Free energy of the hard-core lattice gas on the square lattice with two types of bond

The infinite square lattice has a site at each integer (x,y). Sites that differ by (1,0) share a bond of type 1, and those that differ by (0,1) share a bond of type 2. Each site holds n = 0 or 1 particles. The Boltzmann weight has a factor (1 − nᵢnⱼ) for each bond of type 1, 4^(nᵢnⱼ) for each bond of type 2 and (3/2)^nᵢ for each site. Bound κ = lim Z^(1/N), where Z sums these weights on a rectangle of N sites with free boundaries. The free energy per site is −kT ln κ.

Bounds are rounded outwards (lower ones down, upper ones up), and the gaps between them come from the printed numbers.

Let λₙ and μₙ be the growth factors of Z per row on an open strip and on a cylinder, with rows of n sites along x. Building Z column by column instead uses a matrix S that is symmetric, because the weights are mirror symmetric. Rayleigh's principle for S, with half of a strip as trial vector, gives κ^(n−m) ≥ λₙ/λₘ for odd m < n, and tr Sⁿ gives κⁿ ≤ μₙ for even n (Calkin–Wilf).

Each growth factor is the top eigenvalue of a transfer matrix T. Rows equivalent under spatial symmetry form one class. Entry (i, j) sums the weights of all rows of class j that can follow one of class i. Rows that are forbidden, or that nothing can follow, are left out.

Strip of 1, on 0, 1: 2T = [2 3; 2 12], so λ₁ = (7 + √31)/2 ≈ 6.2839.
Strip of 2, on 00, 01: 2T = [2 6; 2 15], so λ₂ = (17 + √217)/4 ≈ 7.9327. Closing it changes nothing, so μ₂ = λ₂.
Strip of 3, on 000, 001, 010, 101: 4T = [4 12 6 9; 4 30 6 36; 4 12 24 9; 4 48 6 144], so λ₃ ≈ 39.668.
Cylinder of 3, on 000, 001: 2T = [2 9; 2 18], so μ₃ = (10 + √82)/2 ≈ 9.5277.
Strip of 4, on 0000, 0001, 0010, 0101, 1001: 4T = [4 12 12 18 9; 4 30 12 45 36; 4 12 30 45 9; 4 30 30 153 36; 4 48 12 72 144], so λ₄ ≈ 55.883.
Cylinder of 4, on 0000, 0001, 0101: 4T = [4 24 18; 4 42 45; 4 60 153] has the characteristic factor x³ − 199x² + 4338x − 5832, so μ₄ ≈ 43.576.
Strip of 5, on 00000, 00001, 00010, 00100, 00101, 01001, 01010, 10001, 10101: 8T = [8 24 24 12 36 36 18 18 27; 8 60 24 12 90 90 18 72 108; 8 24 60 12 36 90 72 18 27; 8 24 24 48 144 36 18 18 108; 8 60 24 48 360 90 18 72 432; 8 60 60 12 90 306 72 72 108; 8 24 96 12 36 144 288 18 27; 8 96 24 12 144 144 18 288 432; 8 96 24 48 576 144 18 288 1728], so λ₅ ≈ 250.59.
Cylinder of 6, on 000000, 000001, 000101, 001001, 010101: 8T = [8 72 108 54 54; 8 108 216 108 135; 8 144 486 162 459; 8 144 324 324 216; 8 180 918 216 1755] maps (14, 31, 87, 52, 278) to (29560, 65398, 182884, 109660, 584680), so 182884/87 ≤ 8μ₆ ≤ 29560/14. Numerically, μ₆ ≈ 262.91.

Each eigenvalue lies between a Rayleigh quotient and the largest ratio (Tv)ᵢ/vᵢ of a positive vector (Collatz–Wielandt), and what follows uses those enclosures unrounded, or the exact values. The table skips some odd n, takes the best m, and gives the least gap so far in ln κ over the estimated entropy, Δ ≈ 0.13 per site.
n | m | κ ≥ | κ ≤ | gap/Δ | time
2 | 1 | 1.2623 | 2.8166 | 617% | <0.01 s
3 | 1 | 2.5125 | – | 88% | <0.01 s
4 | 1 | 2.0718 | 2.5693 | 17% | <0.01 s
5 | 3 | 2.5133 | – | 17% | <0.01 s
6 | 1 | 2.2663 | 2.5311 | 5.4% | <0.01 s
8 | 1 | 2.3476 | 2.5206 | 2.2% | <0.01 s
10 | 1 | 2.3906 | 2.5168 | 1.1% | 0.01 s
12 | 1 | 2.4167 | 2.5152 | 0.58% | 0.04 s
14 | 1 | 2.43407 | 2.51442 | 0.34% | 0.2 s
15 | 13 | 2.51365 | – | 0.24% | 0.1 s
16 | 1 | 2.44630 | 2.51406 | 0.13% | 0.8 s

Parity matters here: λ₃/λ₂ = 5.001 exceeds κ and μ₃^(1/3) = 2.120 is below κ. The trial vector may also weight the states 0, 1 along each side of the strip: (8, 7) lifts √(λ₃/λ₁) from 2.51250 to 2.51346, and (7, 6) lifts √(λ₅/λ₃) from 2.51339 to 2.51362. Strips and cylinders with rows along y give 2.5067 ≤ κ ≤ 2.5141 up to n = 10.

Altogether 2.51365 ≤ κ ≤ 2.51406, so 0.92173 ≤ ln κ ≤ 0.92190. With all weights raised to the powers 1 ∓ 0.05, μ₁₆ gives κ ≤ 2.41717 and κ ≤ 2.61769. As ln κ is convex in that power, chords to κ ≥ 2.51365 bound its slope, the mean log weight per site: 0.782 ≤ ⟨ln w⟩ ≤ 0.812. So the entropy has 0.109 ≤ ln κ − ⟨ln w⟩ ≤ 0.140.